A particle in a polyomino of 13 squares with one partition

· A B C ·
D E F G H
I J K L M

A to M are unit squares. A wall of zero thickness stands between C and G. Bound the lowest eigenvalue λ of the continuum −∇² in the lettered region, with ψ = 0 on its walls. How much does λ rise when one square is removed?

Bounds, including those on each rise, are rounded outwards (lower ones down, upper ones up). Gaps and rises come from the printed bounds.

Enlarging the region lowers λ, so the enclosing 5×3 box gives λ ≥ π²(1/25 + 1/9) ≥ 1.491. Rounding it into a disc of the same area 13 also lowers it (Faber–Krahn), so λ ≥ 2.4048²π/13 ≥ 1.397. Along a wall-to-wall chord of length ℓ, the kinetic energy is at least π²/ℓ² per unit probability. Summed over the axis-parallel chords through a point, 1/ℓ² is 1/25 + 1/9 = 34/225 in E, F, J and K; 1/9 + 1/9 = 2/9 in A and B; 1/25 + 1/4 = 29/100 in D, G, H, I, L and M; 1/9 + 1 = 10/9 in C. So λ ≥ 34π²/225 ≥ 1.491.

The inscribed 5×2 rectangle DEFGHIJKLM gives λ ≤ 29π²/100 ≤ 2.863. A better trial state mixes the normalized ground states of two rectangles, each extended by zero: u₁ on DEFGHIJKLM (5×2, level 2.863) and u₂ on ABEFJK (2×3, level 3.565). Where they overlap, (∫uᵢuⱼ, ∫∇uᵢ·∇uⱼ) is (0.597, 0.892) for u₁u₂. These are rounded to the safe side, and ψ = 5u₁ + 3u₂ has ∫ψ² ≥ 51.91 and ∫|∇ψ|² ≤ 130.42, so λ ≤ 2.513.

Hersch's method gives each shared edge its own number p, and adds p∫ψ² over that edge to the energy on one side and −p∫ψ² on the other, which changes nothing in total. Each square then separates into intervals with these Robin coefficients at their ends (∞ at walls), and λ is at least the lowest square's level. The table gives each interval's two coefficients and its ground state, with rounded constants and coordinates measured within the square, and adds up the exact levels, each rounded down.

square | x ends: ground state | y ends: ground state | level ≥
A | (∞, −0.14): sin(1.48x) | (−1.05, ∞): sinh(0.389(1−y)) | 2.179 − 0.152 = 2.027
B | (0.14, 2.82): sin(1.26(1−x) + 0.42) | (−0.85, ∞): sin(0.661(1−y)) | 1.589 + 0.436 = 2.025
C | (−2.82, ∞): sinh(2.80(1−x)) | (∞, ∞): sin(πy) | −7.836 + 9.869 = 2.033
D | (∞, −1.38): sinh(1.11x) | (0.43, ∞): sin(1.80(1−y)) | −1.231 + 3.256 = 2.025
E | (1.38, −0.13): sin(0.863x + 0.56) | (0.45, 1.05): cos(1.13y − 0.38) | 0.744 + 1.273 = 2.017
F | (0.13, 1.01): cos(0.951x − 0.14) | (0.42, 0.85): cos(1.06y − 0.38) | 0.904 + 1.115 = 2.019
G | (−1.01, 1.1): sinh(0.996(1−x) + 1.5) | (0.29, ∞): sin(1.74(1−y)) | −0.994 + 3.014 = 2.020
H | (−1.1, ∞): sinh(0.553(1−x)) | (−0.06, ∞): sin(1.53(1−y)) | −0.307 + 2.345 = 2.038
I | (∞, −0.83): sin(0.702x) | (∞, −0.43): sin(1.24y) | 0.492 + 1.527 = 2.019
J | (0.83, −0.08): cos(0.737x − 0.84) | (∞, −0.45): sin(1.22y) | 0.542 + 1.479 = 2.021
K | (0.08, 0.44): cos(0.686x − 0.12) | (∞, −0.42): sin(1.25y) | 0.470 + 1.551 = 2.021
L | (−0.44, 1.18): sin(0.420(1−x) + 0.34) | (∞, −0.29): sin(1.36y) | 0.176 + 1.851 = 2.027
M | (−1.18, ∞): sinh(0.748(1−x)) | (∞, 0.06): sin(1.61y) | −0.560 + 2.585 = 2.025

Hence λ ≥ 2.017, set by E. Subdividing tightens this. Each row below uses the optimal p on its grid for the lower bound, and Rayleigh–Ritz with piecewise biquadratic functions for the upper one. Graded parts grow as 1:3:5:… from both ends.

parts per side | numbers p | functions | lower | upper | gap/upper | time
1 | 17 | 35 | 2.021 | 2.211 | 8.6% | 8 ms
2 equal | 86 | 173 | 2.075 | 2.183 | 4.9% | 20 ms
4 equal | 380 | 761 | 2.114 | 2.172 | 2.7% | 50 ms
8 equal | 1592 | 3185 | 2.137 | 2.166 | 1.3% | 0.2 s
8 graded | 1592 | 3185 | 2.148 | 2.162 | 0.65% | 0.2 s
16 graded | 6512 | 13025 | 2.1568 | 2.1609 | 0.19% | 0.9 s

The certificate's 2.017 closes 79% of the gap between the chords' 1.491 and the upper bound 2.1609.

Removing a square can only raise λ. The same method encloses the new level, here for seven of the squares, favouring the well-occupied ones, beside the (uncertified) probability that each held before. Rises are measured from [2.1568, 2.1609].

removed | probability | lower | upper | rise
B, which cuts off C | 5.2% | 2.732 | 2.736 | 26% to 27%
D | 2.5% | 2.442 | 2.451 | 13% to 14%
E | 23% | 3.384 | 3.390 | 56% to 58%
F | 27% | 4.460 | 4.470 | 106% to 108%
H | 0.7% | 2.226 | 2.234 | 3.0% to 3.6%
J | 11% | 3.073 | 3.088 | 42% to 44%
K | 13% | 3.513 | 3.532 | 62% to 64%